When does the tail 1/r⁵ + 4/r⁶ outside a hard core first bind in two dimensions, |m| = 1? Pointwise and averaged bounds

Take H = −∇² − g v(r) (ħ = 1, mass ½) in the continuum in two dimensions, with v(r) = 1/r⁵ + 4/r⁶ outside a hard core at r = 1, where the wavefunction vanishes. Bound states with |m| = 1 appear at g = g₁, g₂, …. Write the radial function at zero energy as f/r, and bound g₁ by iterating from f₀ = 1. Compare the start 1 − 1/r², and the case of |m| = 2.

Bounds are rounded outwards (lower ones down, upper ones up), and Temple's parameter ρ is rounded down. Errors and gaps come from the printed numbers.

Let h = Gf be the bounded solution of −h″ + h′/r = v f with h(1) = 0. G has a positive kernel and eigenvalues 1/gⱼ, so g₁ lies between the extremes of f/Gf for any positive f (Collatz–Wielandt). Put fₙ₊₁ = Gfₙ.

v f₀ = 1/r⁵ + 4/r⁶
f₁ = 7/30 − 1/(15r³) − 1/(6r⁴)
f₀/f₁ has its minimum 1/(7/30) = 30/7 ≈ 4.2857 at r = ∞, and diverges at r = 1. Indeed f₀ − (30/7)f₁ = z³(2 + 5z)/7 ≥ 0, with z = 1/r.
v f₁ = 7/(30r⁵) + 14/(15r⁶) − 1/(15r⁸) − 13/(30r⁹) − 2/(3r¹⁰)
f₂ = 2861/75600 − 7/(450r³) − 7/(180r⁴) + 1/(720r⁶) + 13/(1890r⁷) + 1/(120r⁸)
f₁/f₂ has its minimum (7/30)/(2861/75600) = 17640/2861 ≈ 6.1657 at r = ∞, and has its maximum, from the slopes, (13/15)/(427/5400) = 4680/427 ≈ 10.960 at r = 1. Indeed f₁ − (17640/2861)f₂ = z³(1 − z)(502 + 1757z + 1757z² + 1610z³ + 882z⁴)/17166 ≥ 0, with z = 1/r.
v f₂ = 2861/(75600r⁵) + 2861/(18900r⁶) − 7/(450r⁸) − 91/(900r⁹) − 7/(45r¹⁰) + 1/(720r¹¹) + 47/(3780r¹²) + 271/(7560r¹³) + 1/(30r¹⁴)
f₃ = 597137/108108000 − 2861/(1134000r³) − 2861/(453600r⁴) + 7/(21600r⁶) + 13/(8100r⁷) + 7/(3600r⁸) − 1/(71280r⁹) − 47/(453600r¹⁰) − 271/(1081080r¹¹) − 1/(5040r¹²)
f₂/f₃ has its minimum (2861/75600)/(597137/108108000) = 4091230/597137 ≈ 6.8514 at r = ∞, and has its maximum, from the slopes, (427/5400)/(840347/81081000) = 6411405/840347 ≈ 7.6295 at r = 1. Then f₄ is found in the same way, but not written out.

G is symmetric, so aᵢ₊ⱼ = ∫₁^∞ v fᵢ fⱼ dr/r depends only on i + j, and each aₖ/aₖ₊₁ is a Rayleigh quotient above g₁.
a₀ = 1/5 + 2/3 = 13/15 ≈ 0.8666667
a₁ = 7/150 + 7/45 − 1/120 − 13/270 − 1/15 = 427/5400 ≈ 0.07907407, a₀/a₁ = 4680/427 ≈ 10.96019
a₂ = 840347/81081000 ≈ 0.01036429, a₁/a₂ = 6411405/840347 ≈ 7.629473
a₃ ≈ 0.0014288637, a₂/a₃ ≈ 7.253519
a₄ ≈ 0.00019909299, a₃/a₄ ≈ 7.176866

Temple's inequality needs a number ρ ≤ g₂. Here Tr G = ∫₁^∞ r v (1 − 1/r²) dr/2 = 7/30 ≈ 0.23333, so g₁ ≤ a₁/a₂ ≤ 7.63 gives g₂ ≥ 1/(7/30 − 1/7.63) ≥ 9.77. Likewise Tr G² = 803/37800 ≈ 0.021243 gives g₂ ≥ 15.6. With ρ = 15.6, g₁ ≥ (ρaₖ₊₁ − aₖ)/(ρaₖ₊₂ − aₖ₊₁) if the numerator is positive, and k = 0 gives about 0.366889/0.0826089. The row for fₙ gives the extremes of fₙ₋₁/fₙ, and then Temple's lower and Rayleigh's upper bound from the unrounded moments up to a₂ₙ, each pair with its relative gap.

iterate | least ratio | greatest | gap/g₁ | Temple | Rayleigh | gap/g₁
f₁ | 4.28 | none | open | 4.44 | 7.63 | 45%
f₂ | 6.16 | 10.97 | 67% | 7.111 | 7.177 | 0.92%
f₃ | 6.85 | 7.63 | 11% | 7.1506 | 7.1544 | 0.053%
f₄ | 7.067 | 7.26 | 2.7% | 7.15274 | 7.152989 | 0.0035%

A validated node count gives 7.1528904 < g₁ < 7.1528905, and g₂ ≈ 27.94. Measured from the middle of that interval, the last step divided the least ratio's error by 3.5 and Rayleigh's by 15. Knowing g₂ ≥ 27.9 would raise Temple's bound at f₂ to 7.1503, and cut its error from 0.59% to 0.036%.

Starting instead from f₀ = 1 − 1/r²:
v f₀ = 1/r⁵ + 4/r⁶ − 1/r⁷ − 4/r⁸
f₁ = 17/140 − 1/(15r³) − 1/(6r⁴) + 1/(35r⁵) + 1/(12r⁶)
f₀/f₁ has an interior minimum just above 6.95 at r ≈ 1.5, and has its maximum, from the slopes, 2/(47/210) = 420/47 ≈ 8.9362 at r = 1.
v f₁ = 17/(140r⁵) + 17/(35r⁶) − 1/(15r⁸) − 13/(30r⁹) − 67/(105r¹⁰) + 83/(420r¹¹) + 1/(3r¹²)
f₂ = 1753/103950 − 17/(2100r³) − 17/(840r⁴) + 1/(720r⁶) + 13/(1890r⁷) + 67/(8400r⁸) − 83/(41580r⁹) − 1/(360r¹⁰)
f₁/f₂ has an interior minimum just above 7.124 at r ≈ 1.6, and has its maximum, from the slopes, (47/210)/(1823/59400) = 93060/12761 ≈ 7.2925 at r = 1.
a₀ = 1/5 + 2/3 − 2/7 − 1 + 1/9 + 2/5 = 29/315 ≈ 0.09206349
a₁ = 243169/18918900 ≈ 0.01285323, a₀/a₁ = 1741740/243169 ≈ 7.162673
a₂ ≈ 0.001796609, a₁/a₂ ≈ 7.154162
So a₁/a₂ gives g₁ ≤ 7.1542, an error of 0.018% instead of 6.7%, and f₁/f₂ lies between 7.124 and 7.30, a gap of 2.5% instead of 67%.

For |m| = 2, the radial function is f/r², −h″ + 3h′/r = v f with h(1) = 0, and aᵢ₊ⱼ = ∫₁^∞ v fᵢ fⱼ dr/r³. From f₀ = 1:
v f₀ = 1/r⁵ + 4/r⁶
f₁ = 29/168 − 1/(21r³) − 1/(8r⁴)
f₀/f₁ has its minimum 1/(29/168) = 168/29 ≈ 5.7931 at r = ∞, and diverges at r = 1. Indeed f₀ − (168/29)f₁ = z³(8 + 21z)/29 ≥ 0, with z = 1/r.
v f₁ = 29/(168r⁵) + 29/(42r⁶) − 1/(21r⁸) − 53/(168r⁹) − 1/(2r¹⁰)
f₂ = 15289/776160 − 29/(3528r³) − 29/(1344r⁴) + 1/(1260r⁶) + 53/(12936r⁷) + 1/(192r⁸)
f₁/f₂ has its minimum (29/168)/(15289/776160) = 133980/15289 ≈ 8.7632 at r = ∞, and has its maximum, from the slopes, (9/14)/(4639/129360) = 83160/4639 ≈ 17.926 at r = 1. Indeed f₁ − (133980/15289)f₂ = z³(1 − z)(125416 + 454633z + 454633z² + 418905z³ + 234465z⁴)/5137104 ≥ 0, with z = 1/r.
a₀ = 1/7 + 1/2 = 9/14 ≈ 0.6428571
a₁ = 29/1176 + 29/336 − 1/210 − 53/1848 − 1/24 = 4639/129360 ≈ 0.03586116, a₀/a₁ = 83160/4639 ≈ 17.92628
a₂ = 1706647/565044480 ≈ 0.003020376, a₁/a₂ = 20263152/1706647 ≈ 11.87308
a₃ ≈ 0.0002720012, a₂/a₃ ≈ 11.10428
a₄ ≈ 0.00002490107, a₃/a₄ ≈ 10.92327
Tr G² = 4967/517440 ≈ 0.0095992 and g₁ ≤ a₁/a₂ ≤ 11.88 allow ρ = 19.9. Temple's quotient at f₂ is about 0.00239245/0.000223530, so the moments give 10.70 ≤ g₁ ≤ 10.924, while f₁/f₂ lies between 8.7 and 18.0. These gaps are 2.1% and 86% of the node count's g₁ ≈ 10.85.